# Anderson's bound from overlapping clusters, with boundary terms: the out-of-plane π electrons of the molecule C=C=CC=C with its C3–C4–C5–H10 dihedral at 0°

The molecule C₅H₆ (SMILES C=C=CC=C, with its heavy atoms numbered from the left), with its C3–C4–C5–H10 dihedral at 0°. Bond lengths in Å: C2–C3 1.31; C4–C5 1.33. We keep 4 electrons in 4 atom-centred combinations of RHF/6-31G orbitals, and freeze the other 32. They are 1 = p(C2), 2 = p(C3), 3 = p(C4), 4 = p(C5). Only the Coulomb integrals (pp|qq) are kept, and the mean field of the others is included in h. Off-diagonal elements of h that are smaller than 40 millihartree are dropped.

H = Σ h_pq E_pq + ½ Σ (pq|rs) (E_pq E_rs − δ_qr E_ps), where E_pq = a†_p↑ a_q↑ + a†_p↓ a_q↓. It is defined by these rounded integrals, in units of 10 millihartree, with h_pq = h_qp and (pq|rs) = (qp|rs) = (rs|pq). Any others are zero.
h11 = −102, h22 = −122, h33 = −122, h44 = −105, h12 = −18, h23 = −13, h34 = −15
(11|11) = 63, (11|22) = 34, (11|33) = 21, (11|44) = 14, (22|22) = 62, (22|33) = 31, (22|44) = 20, (33|33) = 63, (33|44) = 33, (44|44) = 60

Proved bounds are rounded outwards, and the gaps between them come from the printed numbers. Means, estimates and other approximate numbers below are rounded one at a time, so a list of them can miss its exact total in the last digit, and one that shows as zero may just be small. The bounds and gains that are used to compare choices come from unrounded coefficients, so a proof with rounded ones can differ from them. Choices that are combined are tuned again together, so their gains do not simply add.

The aim is to bound the lowest energy E of 4 electrons from below. If H is a sum of terms H_c on small clusters, and each has the lowest level e_c, then every H_c − e_c is a sum of squares, and E ≥ Σ e_c. Let z1 = E_11 − 1 be the excess of electrons in orbital 1, S1 its spin, T12 = E_12 + E_21 a hop and P12 = (E_12² + E_21²)/2 a pair hop, and so on.

## A trial state

For an upper bound use a Gutzwiller state ψ. Start from the determinant with these molecular orbitals, given as unnormalized combinations of orbitals 1 to 4:
two electrons in each of (20, 16, 3, −2) and (−2, 2, 13, 20)
Expand it in occupations of the original orbitals, and multiply each term by g_p for every doubly occupied p, with g = (0.5, 0.95, 0.9, 0.45).
Summing exactly over its determinants gives ⟨z⟩ ≈ (−0.05, 0.05, −0.05, 0.05) and E ≤ −345.03.

## Making H short-ranged

Choose a few clusters so that every hop and exchange integral lies in one, preferring those whose couplings are strong and share an orbital: A = {1, 2, 3} and B = {2, 3, 4}. We allow at most four clusters of three orbitals, and stop sooner if an extra one would add little in that respect.
In terms of the z, H has the constant −298, the linear terms −1.5 z1 − 6 z2 − 5.5 z3 − 8 z4, and the repulsion ½ Σ J_pq z_p z_q, with J_pq = (pp|qq). The repulsion reaches beyond the clusters, so split it into a part that fits inside them and a long-ranged part W(z) that is a sum of squares when the charges add up to zero. The more is kept inside, the less is lost with W. Tuned numerically for clusters that share each term equally, and rounded, the part inside is
23.8 z1² + 2.4 z2² + 3.8 z3² + 23.7 z4² − 2.2 z1 z2 − 14.3 z1 z3 − 25.2 z2 z3 − 14.8 z2 z4 − 0.9 z3 z4
Exact elimination shows that the rest, W, is nonnegative for charges that add up to zero. So W(z − m) ≥ 0 for m = (−0.1, 0.1, −0.1, 0.1), which is near ⟨z⟩ and has the same sum as z. Dropping that square leaves W(z) − W(z − m), which has at most a constant and terms that are linear in z. Since Σ z = 0, we can also take a tuned chemical potential μ = −6.3 from every linear term and put it in the constant, which matters because the number of electrons in a cluster is not fixed. Then
H ≥ −298.001 + 4.75 z1 + 0.26 z2 + 0.74 z3 − 1.75 z4 + 23.8 z1² + 2.4 z2² + 3.8 z3² + 23.7 z4² − 2.2 z1 z2 − 14.3 z1 z3 − 25.2 z2 z3 − 14.8 z2 z4 − 0.9 z3 z4 − 18 T12 − 13 T23 − 15 T34

## Equal shares

Divide each term about equally among the clusters that contain it:
HA = 4.75 z1 + 0.1 z2 + 0.4 z3 + 23.8 z1² + 1.2 z2² + 1.9 z3² − 2.2 z1 z2 − 18 T12 − 14.3 z1 z3 − 12.6 z2 z3 − 6.5 T23
HB = 0.16 z2 + 0.34 z3 − 1.75 z4 + 1.2 z2² + 1.9 z3² + 23.7 z4² − 12.6 z2 z3 − 6.5 T23 − 14.8 z2 z4 − 0.9 z3 z4 − 15 T34

| cluster | lowest level, rounded down, with its three best numbers of electrons |
| --- | --- |
| A | −26.48 with 2 (singlet); −26.47 with 3 (doublet); −25.02 with 4 (singlet) |
| B | −21.27 with 2 (singlet); −21.25 with 3 (doublet); −21.27 with 4 (singlet) |

So E ≥ −298.001 − 26.48 − 21.27 = −345.751.

## Where the clusters disagree

The bound can be low because we dropped a square, or because the separate ground states of the clusters fail to fit together into one state of all the electrons. To fit, they must at least agree about the orbitals that they share. We compare seven types of operator on those orbitals: charges, squared charges, products of charges, hops, spin couplings, pair hops and hops times charges, by which we mean (z_p + z_q) T_pq. Here are the means in those ground states, for up to three operators of each type, on which they differ most.

| operator | in each cluster | in ψ |
| --- | --- | --- |
| z2 | −0.01 in A, −0.85 in B | 0.05 |
| z3 | −0.85 in A, −0.09 in B | −0.05 |
| z2² | 0.39 in A, 0.85 in B | 0.35 |
| z3² | 0.85 in A, 0.37 in B | 0.32 |
| z2 z3 | −0.09 in A, −0.03 in B | −0.04 |
| T23 | 0.77 in A, 0.74 in B | 0.53 |
| (z2 + z3) T23 | −0.48 in A, −0.53 in B | 0.00 |

Adding x times an operator to one cluster and taking it from another leaves the sum unchanged. To first order it raises the bound by x times the difference of the means, so it should be added where its mean is larger. But that holds only until another level of a cluster becomes its lowest, which can be almost at once, as tuning μ tends to leave two levels nearly tied. So the means are only a guide. Even operators that aren't in H can be moved.

Here is the bound when some types of operator may be moved in the best way, with μ and the split of the repulsion tuned again each time (computed, not proved). With exactly equal shares it is about −345.67, and all the types together would give about −345.17. To find which of them matter, add them one at a time, best first. Stop at four, or once all the rest would gain less than 1 millihartree or 8% of the remaining gap to the upper bound. Besides rounding, two things can make a proof fall short of these bounds: its tuning favours small coefficients, and leaves W a safety margin.

Alone: charges, −345.49; squared charges, −345.34; products of charges, −345.66; hops, −345.65; spin couplings, −345.66; pair hops, −345.66; hops times charges, −345.48. Take the squared charges.

Adding next: charges, −345.17; products of charges, −345.34; hops, −345.34; spin couplings, −345.34; pair hops, −345.34; hops times charges, −345.19. Take the charges.

## A second bound

Tuned again for that choice, and rounded, the part inside is
22.2 z1² + 11 z2² + 14.8 z3² + 25.2 z4² + 4.8 z1 z2 − 4.9 z1 z3 − 5.6 z2 z3 − 4.7 z2 z4 + 11.5 z3 z4
Exact elimination shows that the new W is also nonnegative for charges that add up to zero. With the same m, and μ = −5.4,
H ≥ −298.001 + 3.77 z1 − 0.71 z2 − 0.22 z3 − 2.72 z4 + 22.2 z1² + 11 z2² + 14.8 z3² + 25.2 z4² + 4.8 z1 z2 − 4.9 z1 z3 − 5.6 z2 z3 − 4.7 z2 z4 + 11.5 z3 z4 − 18 T12 − 13 T23 − 15 T34

Letting the squared charges and charges move, and rounding, gives
HA = 3.77 z1 − 0.9 z2 − 0.3 z3 + 22.2 z1² + 11 z2² + 0.2 z3² + 4.8 z1 z2 − 18 T12 − 4.9 z1 z3 − 2.8 z2 z3 − 6.5 T23
HB = 0.19 z2 + 0.08 z3 − 2.72 z4 + 14.6 z3² + 25.2 z4² − 2.8 z2 z3 − 6.5 T23 − 4.7 z2 z4 + 11.5 z3 z4 − 15 T34

| cluster | lowest level, rounded down, with its three best numbers of electrons |
| --- | --- |
| A | −26.31 with 2 (singlet); −26.37 with 3 (doublet); −26.34 with 4 (singlet) |
| B | −20.88 with 2 (singlet); −20.85 with 3 (doublet); −20.88 with 4 (singlet) |

So E ≥ −298.001 − 26.37 − 20.88 = −345.251.

The lower bound is at most 0.23 below the upper bound. Evaluating each nonnegative part in ψ shows where that slack lies.

| part | slack |
| --- | --- |
| the dropped square W(z − m) | 0.04 |
| cluster A, above its lowest level | 0.06 |
| cluster B, above its lowest level | 0.11 |
| rounding of the total and of the rows above | 0.02 |

## Result

So, rounding outwards, −345.26 ≤ E ≤ −345.03 is proved for this Hamiltonian. The window is 0.23 wide (about 2.3 millihartree). Diagonalizing in floating point gives E ≈ −345.17, which isn't part of the proof.

# The same method for two C–C π bonds of the molecule C=C=CC=C with its C3–C4–C5–H10 dihedral at 70°

The molecule C₅H₆ (SMILES C=C=CC=C, with its heavy atoms numbered from the left), turned about its C4–C5 bond so that the dihedral C3–C4–C5–H10 is 70° (from 0°). Bond lengths in Å: C2–C3 1.31; C4–C5 1.33. We keep 4 electrons in 4 atom-centred combinations of RHF/6-31G orbitals, and freeze the other 32. They are 1 = p(C2), 2 = p(C3), 3 = p(C4), 4 = p(C5). Only the Coulomb integrals (pp|qq) are kept, and the mean field of the others is included in h. Off-diagonal elements of h that are smaller than 40 millihartree are dropped.

H = Σ h_pq E_pq + ½ Σ (pq|rs) (E_pq E_rs − δ_qr E_ps), where E_pq = a†_p↑ a_q↑ + a†_p↓ a_q↓. It is defined by these rounded integrals, in units of 10 millihartree, with h_pq = h_qp and (pq|rs) = (qp|rs) = (rs|pq). Any others are zero.
h11 = −101, h22 = −122, h33 = −121, h44 = −106, h12 = −18, h23 = −14, h34 = −13
(11|11) = 63, (11|22) = 34, (11|33) = 21, (11|44) = 14, (22|22) = 62, (22|33) = 31, (22|44) = 20, (33|33) = 63, (33|44) = 33, (44|44) = 60

The aim is to bound the lowest energy E of 4 electrons from below.

## A trial state

For an upper bound use a Gutzwiller state ψ. Start from the determinant with these molecular orbitals, given as unnormalized combinations of orbitals 1 to 4:
two electrons in each of (10, 8, 2, −1) and (−1, 1, 6, 10)
Expand it in occupations of the original orbitals, and multiply each term by g_p for every doubly occupied p, with g = (0.5, 0.9, 0.9, 0.4).
Summing exactly over its determinants gives ⟨z⟩ ≈ (−0.03, 0.02, −0.05, 0.06) and E ≤ −341.29.

## Making H short-ranged

Choose a few clusters so that every hop and exchange integral lies in one, preferring those whose couplings are strong and share an orbital: A = {1, 2, 3} and B = {2, 3, 4}. We allow at most four clusters of three orbitals, and stop sooner if an extra one would add little in that respect.
In terms of the z, H has the constant −297, the linear terms −0.5 z1 − 6 z2 − 4.5 z3 − 9 z4, and the repulsion ½ Σ J_pq z_p z_q, with J_pq = (pp|qq). The repulsion reaches beyond the clusters, so split it into a part that fits inside them and a long-ranged part W(z) that is a sum of squares when the charges add up to zero. Tuned numerically for clusters that share each term equally, and rounded, the part inside is
22.7 z1² + 2.4 z2² + 5.7 z3² + 24.7 z4² − 3.3 z1 z2 − 13.5 z1 z3 − 23.3 z2 z3 − 13.8 z2 z4 + 2 z3 z4
Exact elimination shows that the rest, W, is nonnegative for charges that add up to zero. So W(z − m) ≥ 0 for m = (0, 0, −0.1, 0.1), which is near ⟨z⟩ and has the same sum as z. Dropping that square leaves W(z) − W(z − m), which has at most a constant and terms that are linear in z. Since Σ z = 0, we can also take a tuned chemical potential μ = −8.4 from every linear term and put it in the constant, which matters because the number of electrons in a cluster is not fixed. Then
H ≥ −297.001 + 5.85 z1 + 0.35 z2 + 1.84 z3 − 2.64 z4 + 22.7 z1² + 2.4 z2² + 5.7 z3² + 24.7 z4² − 3.3 z1 z2 − 13.5 z1 z3 − 23.3 z2 z3 − 13.8 z2 z4 + 2 z3 z4 − 18 T12 − 14 T23 − 13 T34

## Equal shares

Divide each term about equally among the clusters that contain it:
HA = 5.85 z1 + 0.2 z2 + 0.9 z3 + 22.7 z1² + 1.2 z2² + 2.9 z3² − 3.3 z1 z2 − 18 T12 − 13.5 z1 z3 − 11.7 z2 z3 − 7 T23
HB = 0.15 z2 + 0.94 z3 − 2.64 z4 + 1.2 z2² + 2.8 z3² + 24.7 z4² − 11.6 z2 z3 − 7 T23 − 13.8 z2 z4 + 2 z3 z4 − 13 T34

| cluster | lowest level, rounded down, with its three best numbers of electrons |
| --- | --- |
| A | −26.71 with 2 (singlet); −26.79 with 3 (doublet); −24.08 with 4 (singlet) |
| B | −18.47 with 2 (singlet); −18.51 with 3 (doublet); −18.56 with 4 (singlet) |

So E ≥ −297.001 − 26.79 − 18.56 = −342.351.

## Where the clusters disagree

The bound can be low because we dropped a square, or because the separate ground states of the clusters fail to fit together into one state of all the electrons. Here are the means in those ground states, for up to three operators of each type, on which they differ most.

| operator | in each cluster | in ψ |
| --- | --- | --- |
| z2 | 0.06 in A, 0.81 in B | 0.02 |
| z3 | 0.01 in A, 0.04 in B | −0.05 |
| z2² | 0.35 in A, 0.81 in B | 0.34 |
| z3² | 0.06 in A, 0.38 in B | 0.30 |
| z2 z3 | −0.04 in A, −0.09 in B | −0.05 |
| T23 | 0.52 in A, 0.84 in B | 0.60 |
| S2·S3 | −0.07 in A, −0.04 in B | −0.04 |
| (z2 + z3) T23 | 0.03 in A, 0.56 in B | −0.01 |

Here is the bound when some types of operator may be moved in the best way, with μ and the split of the repulsion tuned again each time (computed, not proved). With exactly equal shares it is about −342.22, and all the types together would give about −341.54.

Alone: charges, −341.98; squared charges, −341.86; products of charges, −342.20; hops, −342.16; spin couplings, −342.18; pair hops, −342.20; hops times charges, −341.97. Take the squared charges.

Adding next: charges, −341.57; products of charges, −341.85; hops, −341.82; spin couplings, −341.83; pair hops, −341.86; hops times charges, −341.63. Take the charges.

## A second bound

Tuned again for that choice, and rounded, the part inside is
20.8 z1² + 9.2 z2² + 15.6 z3² + 26.6 z4² + 1.6 z1 z2 − 5.4 z1 z3 − 6.6 z2 z3 − 5.1 z2 z4 + 13.8 z3 z4
Exact elimination shows that the new W is also nonnegative for charges that add up to zero. With the same m, and μ = −6,
H ≥ −297.001 + 4.26 z1 − 1.25 z2 + 0.24 z3 − 4.24 z4 + 20.8 z1² + 9.2 z2² + 15.6 z3² + 26.6 z4² + 1.6 z1 z2 − 5.4 z1 z3 − 6.6 z2 z3 − 5.1 z2 z4 + 13.8 z3 z4 − 18 T12 − 14 T23 − 13 T34

Letting the squared charges and charges move, and rounding, gives
HA = 4.26 z1 − 1.6 z2 − 0.4 z3 + 20.8 z1² + 9.3 z2² + 0.2 z3² + 1.6 z1 z2 − 18 T12 − 5.4 z1 z3 − 3.3 z2 z3 − 7 T23
HB = 0.35 z2 + 0.64 z3 − 4.24 z4 − 0.1 z2² + 15.4 z3² + 26.6 z4² − 3.3 z2 z3 − 7 T23 − 5.1 z2 z4 + 13.8 z3 z4 − 13 T34

| cluster | lowest level, rounded down, with its three best numbers of electrons |
| --- | --- |
| A | −26.77 with 2 (singlet); −26.8 with 3 (doublet); −26.84 with 4 (singlet) |
| B | −17.89 with 2 (singlet); −17.85 with 3 (doublet); −17.82 with 4 (singlet) |

So E ≥ −297.001 − 26.84 − 17.89 = −341.731.

The lower bound is at most 0.45 below the upper bound.

| part | slack |
| --- | --- |
| the dropped square W(z − m) | 0.06 |
| cluster A, above its lowest level | 0.18 |
| cluster B, above its lowest level | 0.19 |
| rounding of the total and of the rows above | 0.02 |

## Result

So, rounding outwards, −341.74 ≤ E ≤ −341.29 is proved for this Hamiltonian. The window is 0.45 wide (about 4.5 millihartree). Diagonalizing in floating point gives E ≈ −341.54, which isn't part of the proof.